Conditions for an energy difference from 2-RDM bounds: 6 electrons in 8 orbitals of the molecule NN=S

The molecule H₂N₂S (SMILES NN=S, with its heavy atoms numbered from the left). It lies in the xy plane. Bond lengths in Å: N1–N2 1.30; N2–S 1.57. We keep 6 electrons in 8 localized RHF/cc-pVDZ orbitals, and freeze the other 26. Filled in the mean field: 1 = πz(N1–N2), 2 = πz(N2–S), 3 = p(S). Empty: 4 = πz*(N1–N2–S), 5 = outer d(S), 6 = outer d′(S), 7 = outer p(S), 8 = outer πz(N1–N2–S). Outer orbitals lie beyond the valence shells.

H = Σ h_pq E_pq + ½ Σ (pq|rs)(E_pq E_rs − δ_qr E_ps), where E_pq = a_p†a_q + b_p†b_q, and a and b annihilate up and down electrons. Our bounds are for this finite model, defined by these rounded integrals, with h_pq = h_qp, (pq|rs) = (qp|rs) = (rs|pq) and all others zero. Repulsion integrals under 15 were replaced by their mean field. All energies are in millihartree.
h11 = −2065, h22 = −2120, h33 = −1998, h44 = −1885, h55 = −1234, h66 = −1233, h77 = −1086, h88 = −973, h12 = −104, h14 = 58, h15 = 40, h18 = 159, h24 = 23, h28 = 16, h37 = 221, h45 = 2, h48 = 4, h58 = 66, h67 = 19
(11|11) = 581, (11|22) = 273, (11|33) = 219, (11|44) = 388, (11|55) = 244, (11|66) = 221, (11|77) = 216, (11|88) = 473, (22|22) = 428, (22|33) = 377, (22|44) = 401, (22|55) = 407, (22|66) = 414, (22|77) = 338, (22|88) = 278, (33|33) = 466, (33|44) = 314, (33|55) = 450, (33|66) = 471, (33|77) = 404, (33|88) = 237, (44|44) = 490, (44|55) = 338, (44|66) = 334, (44|77) = 291, (44|88) = 356, (55|55) = 482, (55|66) = 469, (55|77) = 387, (55|88) = 261, (66|66) = 518, (66|77) = 402, (66|88) = 242, (77|77) = 374, (77|88) = 228, (88|88) = 419
(12|12) = 18, (14|14) = 83, (18|18) = 87, (23|23) = 18, (24|24) = 112, (25|25) = 53, (26|26) = 50, (35|35) = 74, (36|36) = 86, (37|37) = 71, (45|45) = 26, (46|46) = 21, (48|48) = 44, (56|56) = 15, (57|57) = 18, (58|58) = 43, (67|67) = 21
(11|14) = 101, (11|15) = −40, (11|18) = −120, (11|24) = −82, (11|45) = −17, (11|48) = −48, (11|58) = 78, (22|14) = −60, (22|18) = −20, (22|28) = −16, (22|37) = −63, (22|48) = 17, (22|58) = −42, (33|14) = −39, (33|24) = 60, (33|37) = −95, (33|58) = −68, (44|12) = 40, (44|14) = −48, (44|15) = −15, (44|18) = −64, (44|24) = −96, (44|28) = −29, (44|37) = −39, (44|48) = 33, (55|12) = −16, (55|14) = −37, (55|24) = 69, (55|37) = −92, (55|58) = −70, (66|12) = −17, (66|14) = −46, (66|24) = 77, (66|36) = 21, (66|37) = −99, (66|58) = −73, (77|14) = −31, (77|24) = 48, (77|37) = −75, (77|58) = −52, (88|14) = 64, (88|15) = −29, (88|18) = −85, (88|24) = −57, (88|37) = −17, (88|48) = −33, (88|58) = 53
(12|14) = −20, (12|24) = −40, (12|48) = 17, (14|15) = −17, (14|18) = −39, (14|48) = −45, (14|58) = 35, (15|18) = 26, (18|24) = 26, (18|48) = 30, (18|58) = −26, (24|37) = −30, (24|48) = −31, (24|58) = −41, (25|36) = −39, (25|45) = 31, (25|48) = −15, (26|35) = 33, (26|46) = 30, (35|38) = −20, (35|46) = 20, (35|57) = −24, (36|45) = −24, (36|67) = −26, (37|58) = 26

Let Δ be the energy of the lowest doublet with 5 electrons less that of the lowest singlet with 6, which is an ionization energy within these orbitals. The difference of two lower bounds only estimates Δ. A rigorous window takes each lower bound against the other state's upper bound, so its width is the sum of the two gaps. Which conditions narrow it? The variational 2-RDM (two-electron reduced density matrix) lower bound, or bootstrap, is a semidefinite program. Its unknowns are the one- and two-body moments (expectation values), and it minimizes ⟨H⟩ under conditions that the true state meets. The moments that it finds, the minimizer, need not be those of any state. They can be taken real, and averaged over spin rotations and the changes of orbitals' signs that leave H unchanged. For an open shell, averaging over rotations makes the program smaller but the bound weaker. We start with the sum rules ⟨N⟩ = 6, ⟨E_pq N⟩ = 6⟨E_pq⟩ and ⟨S²⟩ = 0 for the singlet, or ⟨N⟩ = 5, ⟨E_pq N⟩ = 5⟨E_pq⟩ and ⟨S²⟩ = ¾ for the doublet, and with ⟨O†O⟩ ≥ 0 for every O that removes two electrons (the P condition), adds two (Q) or moves one (G). At each step we try further conditions, going on to larger ones, up to a limit, if none gains much. We shortlist them by their results, and from that list keep for both states the cheapest that narrows the window at least three quarters as much as the best. Where a cost differs between the states we give the larger.

For orbital 1, say, α1 = a1†a1, β1 = b1†b1, α1′ = 1 − α1, n1 = E11, m1 = 2 − n1, q1 = n1 − 1, S1 is its spin, and z1, s1 and d1 project on zero, single and double occupation. Numbers are computed in floating point unless they are called proved. Proved bounds are rounded outwards. Unproved energies and gains can be off by 1 in their last digit, as we round them so that they add up. Working uses the printed numbers, an expectation value given without working uses the unrounded moments, and a 0 may be a small number rounded.

The upper bounds come from trial states. Their main configurations are given as the number of electrons in each orbital, with their weights rounded down.
With 6 electrons, the lowest singlet eigenvector is at −7544.208, with 22200000 94.6%, 20220000 2.6%, 02220000 0.72%, 21101100 0.33%, 22000200 0.21%, 02210001 0.19%.
With 5 electrons, the lowest doublet eigenvector is at −7205.493, with 22100000 87.0%, 12110000 5.1%, 21110000 3.2%, 02120000 2.0%, 22000010 0.84%, 20120000 0.33%.
They put Δ at 338.715.

Step 1. P, Q and G leave gaps of 6.233 and 12.921. So the difference of the two lower bounds has an error of −6.688, and the window on Δ has width 19.154.

We look at the singlet. We show a few of the moments, rounded, in units of 10⁻⁴. We mostly pick ones that differ a lot from the trial state's, or that a test below depends on.
moment | meaning | trial state | minimizer
m1m2 | holes in πz(N1–N2) times holes in πz(N2–S) | 22 | 221
m1n4 | holes in πz(N1–N2) times electrons in πz*(N1–N2–S) | 367 | 484
m1n5 | holes in πz(N1–N2) times electrons in outer d(S) | 16 | 140
m1n8 | holes in πz(N1–N2) times electrons in outer πz(N1–N2–S) | 121 | 190
m3n8 | holes in p(S) times electrons in outer πz(N1–N2–S) | 6 | 142
E81² | a pair from πz(N1–N2) to outer πz(N1–N2–S) | −776 | −995
E62E53 | electrons from πz(N2–S) to outer d′(S) and from p(S) to outer d(S) | −967 | −1096
Against the trial state, the minimizer changes the terms of H that move no electrons by +10.05. Among the others, it saves most on moving a pair from πz(N1–N2) to outer πz(N1–N2–S) (−1.91), then two electrons from πz(N2–S) and p(S) to outer d(S) and outer d′(S) (−1.58), then two electrons from p(S) to outer d(S) and outer πz(N1–N2–S) (−1.42).
With K = n4 + n5 + n6 + n7 + n8 electrons excited, ⟨K(K − 1)⟩/⟨K⟩ would be 1 for double excitations alone. It is 1.02 in the trial state and 1.68 in the minimizer, whose excitations come in larger bunches.

To find the numbered tests, we scan thousands of simple inequalities at the minimizer, and pick a few that it breaks, favouring short ones with a large estimated gain.

(1) An odd number of electrons in πz(N1–N2), πz*(N1–N2–S) and outer πz(N1–N2–S) leaves a net spin. With Y = m1 − n4 − n8 + 1 and T = S1 + S4 + S8, Y + 2Tz is odd, so its square is at least 1, and averaging over rotations gives 3Y² + 4T² ≥ 3.
⟨Y²⟩ = ⟨1 + 3 m1 − n4 − n8 + 2 z1 + 2 d4 + 2 d8 − 2 m1n4 − 2 m1n8 + 2 n4n8⟩ = 10000 + 3(305) − 825 − 104 + 2(144) + 2(370) + 2(32) − 2(484) − 2(190) + 2(47) = 9824
⟨T²⟩ = ⟨¾ s1 + ¾ s4 + ¾ s8 + 2 S1·S4 + 2 S1·S8 + 2 S4·S8⟩ = ¾(17) + ¾(85) + ¾(40) + 2(0) + 2(−7) + 2(−21) = 50.5
⟨3Y² + 4T² − 3⟩ = 3(9824) + 4(50.5) − 30000 = −326, which is impossible. The trial state gives 81. Mixing in 326/407 ≈ 80% of the trial state would repair it, so alone it can close at most that much of the gap.

We look at the doublet.
moment | meaning | trial state | minimizer
d6 | outer d′(S) doubly occupied | 9 | 36
q3 | excess electrons in p(S) | −116 | 2735
s3 | p(S) singly occupied | 9883 | 7109
m2n4 | holes in πz(N2–S) times electrons in πz*(N1–N2–S) | 531 | 1418
E21 | an electron from πz(N1–N2) to πz(N2–S) | 330 | 1470
Against the trial state, the minimizer changes the terms of H that move no electrons by +44.34. Among the others, it saves most on moving an electron from πz(N1–N2) to πz(N2–S) (−24.83), then a pair from πz(N2–S) to πz*(N1–N2–S) (−13.22).

(2) W = 2 S2·S6 + S3·S6 vanishes unless outer d′(S) has an unpaired electron. If only orbital 2 has one too, W ≥ −3/2, and if only 3 has, W ≥ −¾. If both have, W is ¾ in the quartet and −¾ ± ½√3 in the doublets. So, rounding down, W ≥ −(13/8) s6.
⟨(13/8) s6 + 2 S2·S6 + S3·S6⟩ = (13/8)(9) + 2(−35) + (−11) ≈ −66, which is impossible. The trial state gives 19.5. So alone it can close at most 66/85.5 ≈ 77% of the gap.

Erdahl's T1 condition is ⟨O†O + OO†⟩ ≥ 0 for any sum O of products of three annihilators. The three-body terms cancel.
(3) This tests the amplitude for moving an electron from πz(N1–N2) to πz*(N1–N2–S) with the T1 operators u = b1a2a4, v = a1b1a2 and w = a2a4b4, writing (u,v) for ⟨u†v + vu†⟩.
(u,u) = ⟨β1α2α4 + β1′α2′α4′⟩ = ⟨½ n4 + ¼ m1m2 − ¼ m1n4 − ¼ m2n4 − ⅓ S1·S2 − ⅓ S1·S4 + ⅓ S2·S4⟩ = ½(1389) + ¼(762) − ¼(1595) − ¼(1418) − ⅓(128) − ⅓(−356) + ⅓(−249) ≈ 125
(v,v) = ⟨α1β1α2 + α1′β1′α2′⟩ = ⟨1 − m1 − ½ m2 + z1 + ½ m1m2⟩ = 10000 − 2185 − ½(2309) + 332 + ½(762) = 7373.5
(w,w) = ⟨α2α4β4 + α2′α4′β4′⟩ = ⟨½ m2 + d4 − ½ m2n4⟩ = ½(2309) + 398 − ½(1418) = 843.5
(u,v) = ⟨a4†a1 − a4†a1β1′ − a4†a1α2′⟩ = ⟨½ E41 − ½ E41m1 − ⅙ E41m2 − ⅙ E42E21⟩ = ½(−2028) − ½(695) − ⅙(−683) − ⅙(−398) ≈ −1181
(u,w) = ⟨−b4†b1α2′ + b4†b1α4⟩ = ⟨½ E41n4 − ⅓ E41m2 + ⅙ E42E21⟩ = ½(347) − ⅓(−683) + ⅙(−398) ≈ 335
(v,w) = ⟨a4†b4†b1a1⟩ = ⟨½ E41²⟩ = ½(−2469) = −1234.5
For O = 7u + v − w, (O,O) = 49(125) + 7373.5 + 843.5 + 14(−1181) − 14(335) − 2(−1234.5) = −4413, which is impossible. The trial state gives 115.

T2 is like T1, but for products of a creator followed by two annihilators. Braces limit O to some orbitals. Three sets in braces give the orbitals for each of O's three factors. Doublet or quartet limits O to that spin. We can ask that a few orbitals have a positive reduced density matrix, with only the electron numbers and spins that the other orbitals can complete. Its higher moments are new unknowns, shared with any other condition on those orbitals.
A condition's cost is its number of Lagrange multipliers: one for an equation or inequality, and r(r + 1)/2 for each spin block with r rows, which makes 6304 for P, Q and G. Its gain is the rise in the bound when we add it and solve again.
To search for good orbitals for a type of condition, we estimate the gains of many choices for one state, solve with up to three of the most promising, and list the best for that state. Other candidates may just take the orbitals of a numbered test. In all we solve with 14 conditions, and list 11.
condition | cost | singlet's gain | doublet's gain | error | width
(1) alone | 1 | 0.148 | 0.000 | −6.836 | 19.006
(2) alone | 1 | 0.025 | 0.431 | −6.282 | 18.698
(3) with any coefficients | 6 | 0.009 | 0.910 | −5.787 | 18.235
T1 on {2}{1,4}{1,4} | 11 | 0.014 | 1.003 | −5.699 | 18.137
density matrix of {1,4,8} | 105 | 0.339 | 0.137 | −6.890 | 18.678
density matrix of {2,3,6} | 105 | 0.322 | 0.618 | −6.392 | 18.214
density matrices of {1,2,4}, {1,2,8}, {2,3,4} and {2,3,7} | 420 | 1.076 | 4.913 | −2.851 | 13.165
density matrices of {1,2,4}, {1,2,6}, {2,3,6} and {2,5,6} | 420 | 1.119 | 5.302 | −2.505 | 12.733
density matrix of {1,2,4,8} | 902 | 1.872 | 6.431 | −2.129 | 10.851
quartet T2 on {1,2,4,5,8} | 1275 | 2.294 | 3.631 | −5.351 | 13.229
T2 on {1,2,4,8}†{1,4}{1,2,4,8} | 1386 | 1.267 | 3.672 | −4.283 | 14.215
We keep the density matrices of {1,2,4}, {1,2,6}, {2,3,6} and {2,5,6}, and the gaps become 5.114 and 7.619.

Step 2. The doublet has the larger gap.
moment | meaning | trial state | minimizer
q3 | excess electrons in p(S) | −116 | 1912
s3 | p(S) singly occupied | 9883 | 7942
m2n4 | holes in πz(N2–S) times electrons in πz*(N1–N2–S) | 531 | 820
q3n6 | excess electrons in p(S) times electrons in outer d′(S) | −26 | −51
E21 | an electron from πz(N1–N2) to πz(N2–S) | 330 | 1178

The negative eigenvalues of the whole T1 matrix, over spin orbitals, add up to −662 in those units, with most weight on products of the orbitals 336 (8%), 235 (7%), 124 (7%) and 236 (7%). Those of T2 add up to −3489, led by 4†14 (4%), 7†27 (2%), 1†14 (2%) and 2†14 (2%).

(4) This tests the amplitude for moving an electron from p(S) to outer p(S) with the T1 operators u = a3b3a6, v = a3a6b7 and w = b3a6a7.
(u,u) = ⟨α3β3α6 + α3′β3′α6′⟩ = ⟨½ − ½ q3 − ½ s3 + ½ q3n6⟩ = 48
(v,v) = ⟨α3α6β7 + α3′α6′β7′⟩ = ⟨½ − ½ q3 − ¼ n6 − ¼ n7 + ¼ q3n6 + ¼ q3n7 + ¼ n6n7 + ⅓ S3·S6 − ⅓ S3·S7 − ⅓ S6·S7⟩ = 3977
(w,w) = ⟨β3α6α7 + β3′α6′α7′⟩ = ⟨½ − ½ q3 − ¼ n6 − ¼ n7 + ¼ q3n6 + ¼ q3n7 + ¼ n6n7 − ⅓ S3·S6 − ⅓ S3·S7 + ⅓ S6·S7⟩ = 3980
(u,v) = ⟨b7†b3 − b7†b3α3 − b7†b3α6⟩ = ⟨½ E73m3 − ⅓ E73n6 − ⅙ E63E76⟩ = −338
(u,w) = ⟨−a7†a3 + a7†a3β3 + a7†a3α6⟩ = ⟨−½ E73m3 + ⅙ E73n6 − ⅙ E63E76⟩ = 338
(v,w) = ⟨−a3†b7†b3a7⟩ = ⟨⅔ S3·S7⟩ = −17
For O = 12u + v − w, (O,O) = 144(48) + 3977 + 3980 + 24(−338) − 24(338) − 2(−17) = −1321, which is impossible. The trial state gives 3266. So alone it can close at most 1321/4587 ≈ 29% of the gap.

(5) An odd number of electrons in πz(N1–N2), πz(N2–S), πz*(N1–N2–S) and outer πz(N1–N2–S) leaves a net spin. With Y = m1 + m2 − n4 − n8 − 1 and T = S1 + S2 + S4 + S8, Y + 2Tz is odd, so 3Y² + 4T² ≥ 3.
⟨Y²⟩ = ⟨1 − m1 − m2 + 3 n4 + 3 n8 + 2 z1 + 2 z2 + 2 d4 + 2 d8 + 2 m1m2 − 2 m1n4 − 2 m1n8 − 2 m2n4 − 2 m2n8 + 2 n4n8⟩ = 7884
⟨T²⟩ = ⟨¾ s1 + ¾ s2 + ¾ s4 + ¾ s8 + 2 S1·S2 + 2 S1·S4 + 2 S1·S8 + 2 S2·S4 + 2 S2·S8 + 2 S4·S8⟩ = 1518
⟨3Y² + 4T² − 3⟩ = 3(7884) + 4(1518) − 30000 = −276, which is impossible. The trial state gives 4.2.

We solve with 11 conditions, and list 8.
condition | cost | singlet's gain | doublet's gain | error | width
(5) alone | 1 | 0.000 | 0.047 | −2.458 | 12.686
(4) alone | 1 | 0.000 | 0.040 | −2.465 | 12.693
T1 on {3}{6}{3,7} | 7 | 0.000 | 0.040 | −2.465 | 12.693
density matrices of {1,4,8}, {2,5,8}, {4,5,8} and {5,6,8} | 420 | 0.501 | 0.294 | −2.712 | 11.938
density matrices of {1,3,7}, {2,3,7}, {3,4,7} and {3,5,7} | 420 | 0.105 | 0.633 | −1.977 | 11.995
density matrix of {1,2,4,8} | 902 | 1.171 | 2.169 | −1.507 | 9.393
quartet T2 on {1,2,4,5,8} | 1275 | 1.598 | 1.390 | −2.713 | 9.745
T2 on {1,2,5,8}†{5,8}{1,2,4} | 1476 | 0.275 | 0.294 | −2.486 | 12.164
We keep the density matrix of {1,2,4,8}, and the gaps become 3.943 and 5.450.

Step 3. The doublet has the larger gap.
moment | meaning | trial state | minimizer
q3 | excess electrons in p(S) | −116 | 1417
s3 | p(S) singly occupied | 9883 | 8434
m2n4 | holes in πz(N2–S) times electrons in πz*(N1–N2–S) | 531 | 702
q3n5 | excess electrons in p(S) times electrons in outer d(S) | −26 | −42
E21 | an electron from πz(N1–N2) to πz(N2–S) | 330 | 973

(6) This tests the amplitude for moving an electron from p(S) to outer p(S) with the T1 operators u = a3b3a5, v = a3a5b7 and w = b3a5a7.
(u,u) = ⟨α3β3α5 + α3′β3′α5′⟩ = ⟨½ − ½ q3 − ½ s3 + ½ q3n5⟩ = 53
(v,v) = ⟨α3α5β7 + α3′α5′β7′⟩ = ⟨½ − ½ q3 − ¼ n5 − ¼ n7 + ¼ q3n5 + ¼ q3n7 + ¼ n5n7 + ⅓ S3·S5 − ⅓ S3·S7 − ⅓ S5·S7⟩ = 4222
(w,w) = ⟨β3α5α7 + β3′α5′α7′⟩ = ⟨½ − ½ q3 − ¼ n5 − ¼ n7 + ¼ q3n5 + ¼ q3n7 + ¼ n5n7 − ⅓ S3·S5 − ⅓ S3·S7 + ⅓ S5·S7⟩ = 4227
(u,v) = ⟨b7†b3 − b7†b3α3 − b7†b3α5⟩ = ⟨½ E73m3 − ⅓ E73n5 − ⅙ E53E75⟩ = −363
(u,w) = ⟨−a7†a3 + a7†a3β3 + a7†a3α5⟩ = ⟨−½ E73m3 + ⅙ E73n5 − ⅙ E53E75⟩ = 363
(v,w) = ⟨−a3†b7†b3a7⟩ = ⟨⅔ S3·S7⟩ = −17
For O = 12u + v − w, (O,O) = 144(53) + 4222 + 4227 + 24(−363) − 24(363) − 2(−17) = −1309, which is impossible. The trial state gives 3271.

(7) An odd number of electrons in πz(N1–N2), πz(N2–S), πz*(N1–N2–S) and outer d(S) leaves a net spin. With Y = m1 + m2 − n4 − n5 − 1 and T = S1 + S2 + S4 + S5, Y + 2Tz is odd, so 3Y² + 4T² ≥ 3.
⟨Y²⟩ = ⟨1 − m1 − m2 + 3 n4 + 3 n5 + 2 z1 + 2 z2 + 2 d4 + 2 d5 + 2 m1m2 − 2 m1n4 − 2 m1n5 − 2 m2n4 − 2 m2n5 + 2 n4n5⟩ = 8341
⟨T²⟩ = ⟨¾ s1 + ¾ s2 + ¾ s4 + ¾ s5 + 2 S1·S2 + 2 S1·S4 + 2 S1·S5 + 2 S2·S4 + 2 S2·S5 + 2 S4·S5⟩ = 1200
⟨3Y² + 4T² − 3⟩ = 3(8341) + 4(1200) − 30000 = −177, which is impossible. The trial state gives 48. So alone it can close at most 177/225 ≈ 79% of the gap.

T2′ extends T2 by letting each of its two squares add its own single annihilators, on any of the same orbitals, to O.
We solve with 17 conditions, and list 11. From a long list like this one we also drop some at random, but never the best of all for that state.
condition | cost | singlet's gain | doublet's gain | error | width
(7) alone | 1 | 0.000 | 0.043 | −1.464 | 9.350
(6) with any coefficients | 6 | 0.000 | 0.033 | −1.474 | 9.360
density matrix of {3,5,7} | 105 | 0.009 | 0.481 | −1.035 | 8.903
density matrices of {2,3,7}, {3,4,7} and {3,5,7} | 315 | 0.152 | 0.680 | −0.979 | 8.561
density matrices of {2,3,4}, {2,3,7}, {2,5,8} and {5,6,8} | 420 | 0.359 | 0.912 | −0.954 | 8.122
density matrix of {1,2,4,5} | 902 | 0.621 | 0.736 | −1.392 | 8.036
density matrix of {2,3,4,7} | 902 | 0.417 | 1.471 | −0.453 | 7.505
T2 on {5,6}†{2,4,6}{3,5,6,8} | 1334 | 0.067 | 0.167 | −1.407 | 9.159
density matrices of {2,3,4,7} and {2,3,5,7} | 1804 | 0.616 | 1.611 | −0.512 | 7.166
T1 on {2,3,5,6,7,8} | 2695 | 0.068 | 0.250 | −1.325 | 9.075
T2′ on {1,4,5,6,8}†{5,6}{1,2,4} | 3093 | 0.171 | 0.145 | −1.533 | 9.077
We keep the density matrix of {2,3,4,7}, and the gaps become 3.526 and 3.979.

Step 4. The doublet has the larger gap.
moment | meaning | trial state | minimizer
q3 | excess electrons in p(S) | −116 | 1212
s3 | p(S) singly occupied | 9883 | 8603
q3n5 | excess electrons in p(S) times electrons in outer d(S) | −26 | −49
E21 | an electron from πz(N1–N2) to πz(N2–S) | 330 | 892
E52E63 | electrons from πz(N2–S) to outer d(S) and from p(S) to outer d′(S) | 618 | 807

(8) X = q3 + n5 + n7, the electrons in p(S), outer d(S) and outer p(S) less 1, takes integer values, so X² ≥ X.
⟨X⟩ = ⟨q3 + n5 + n7⟩ = 1212 + 79 + 100 = 1391
⟨X²⟩ = ⟨1 + n5 + n7 − s3 + 2 d5 + 2 d7 + 2 q3n5 + 2 q3n7 + 2 n5n7⟩ = 10000 + 79 + 100 − 8603 + 2(22) + 2(3) + 2(−49) + 2(−88) + 2(1) = 1354
⟨½X(X − 1)⟩ = ½(1354) − ½(1391) = −18.5, which is impossible. The trial state gives 10.2. So alone it can close at most 18.5/28.7 ≈ 64% of the gap.

We solve with 14 conditions, and list 9.
condition | cost | singlet's gain | doublet's gain | error | width
(8) alone | 1 | 0.000 | 0.039 | −0.414 | 7.466
(8) for every choice of orbitals | 56 | 0.000 | 0.039 | −0.414 | 7.466
density matrices of {1,5,8}, {2,5,8}, {4,5,6} and {5,6,8} | 420 | 0.194 | 0.237 | −0.410 | 7.074
T1 on {1,2,4}{1,2,5,8}{2,4,5,8} | 796 | 0.440 | 0.537 | −0.356 | 6.528
density matrix of {1,2,5,8} | 902 | 0.718 | 1.010 | −0.161 | 5.777
T2 on {5,6}†{2,4}{1,4,5,6,8} | 912 | 0.054 | 0.170 | −0.337 | 7.281
T2′ on {1,2,4,5,8}†{1,4,5}{1,4,8} | 3705 | 0.447 | 0.173 | −0.727 | 6.885
T1 on {1,2,3,4,5,6,8} | 6958 | 0.864 | 0.718 | −0.599 | 5.923
T2 on {5,6,8}†{4,5,6,8}{1,2,3,4,5,6} | 8388 | 0.353 | 0.515 | −0.291 | 6.637
We keep the density matrix of {1,2,5,8}, and the gaps become 2.808 and 2.969.

Step 5. The doublet has the larger gap.
moment | meaning | trial state | minimizer
m2 | holes in πz(N2–S) | 496 | 1287
q3 | excess electrons in p(S) | −116 | 1099
s3 | p(S) singly occupied | 9883 | 8715
E21 | an electron from πz(N1–N2) to πz(N2–S) | 330 | 845
E52E63 | electrons from πz(N2–S) to outer d(S) and from p(S) to outer d′(S) | 618 | 768

We solve with 8 conditions, and list 5.
condition | cost | singlet's gain | doublet's gain | error | width
density matrix of {2,3,5,6} | 902 | 0.668 | 0.563 | −0.266 | 4.546
T1 on {1,4,5,6}{2,4,5,8}{1,2,5,6,8} | 2421 | 0.358 | 0.416 | −0.103 | 5.003
quartet T2 on {1,2,3,4,5,8} | 4095 | 0.358 | 0.256 | −0.263 | 5.163
quartet T2 on {1,2,4,5,6,8} | 4095 | 0.350 | 0.286 | −0.225 | 5.141
T2 on {4,5,6,8}†{1,4,5,6}{1,2,3,4,5} | 9346 | 0.125 | 0.129 | −0.157 | 5.523
We keep the density matrix of {2,3,5,6}, and the gaps become 2.140 and 2.406. The window is narrower, but the two errors cancel less well than before.

Step 6. The doublet has the larger gap.
moment | meaning | trial state | minimizer
m2 | holes in πz(N2–S) | 496 | 991
q3 | excess electrons in p(S) | −116 | 644
s3 | p(S) singly occupied | 9883 | 9127
E21 | an electron from πz(N1–N2) to πz(N2–S) | 330 | 658
E62E53 | electrons from πz(N2–S) to outer d′(S) and from p(S) to outer d(S) | −584 | −680

We solve with 9 conditions, and list 5.
condition | cost | singlet's gain | doublet's gain | error | width
density matrix of {1,4,5,8} | 902 | 0.579 | 0.565 | −0.280 | 3.402
density matrix of {1,2,4,5} | 902 | 0.399 | 0.481 | −0.184 | 3.666
T2 on {5,6,8}†{1,2,4,5}{1,2,4,6} | 2880 | 0.018 | 0.095 | −0.189 | 4.433
quartet T2 on {1,2,4,5,6,8} | 4095 | 0.309 | 0.262 | −0.313 | 3.975
T2′ on {4,5,6,8}†{1,2,3,4}{3,4,5,6} | 9379 | 0.132 | 0.251 | −0.147 | 4.163
We keep the density matrix of {1,4,5,8}, and the gaps become 1.561 and 1.841.

For comparison, P, Q and G would leave 2.985 and 6.440 with all of T1 at a cost of 15792, or 0.111 and 0.817 with all of T2′ at a cost of 164856.

For the member of the multiplet with Sz = S, which S₊ annihilates, instead of the average over rotations, P, Q and G alone would cost 18200 and leave an energy gap of 5.790 for the doublet.

For the conditions that we kept, the Lagrange multipliers write H as a constant plus terms with nonnegative expectation values (a sum-of-squares certificate, too long to print). Rounding them and the trial states, checking in exact arithmetic and rounding the result outwards proves −7545.771 ≤ E(singlet) ≤ −7544.208 and −7207.336 ≤ E(doublet) ≤ −7205.493.
So 336.872 ≤ Δ ≤ 340.278.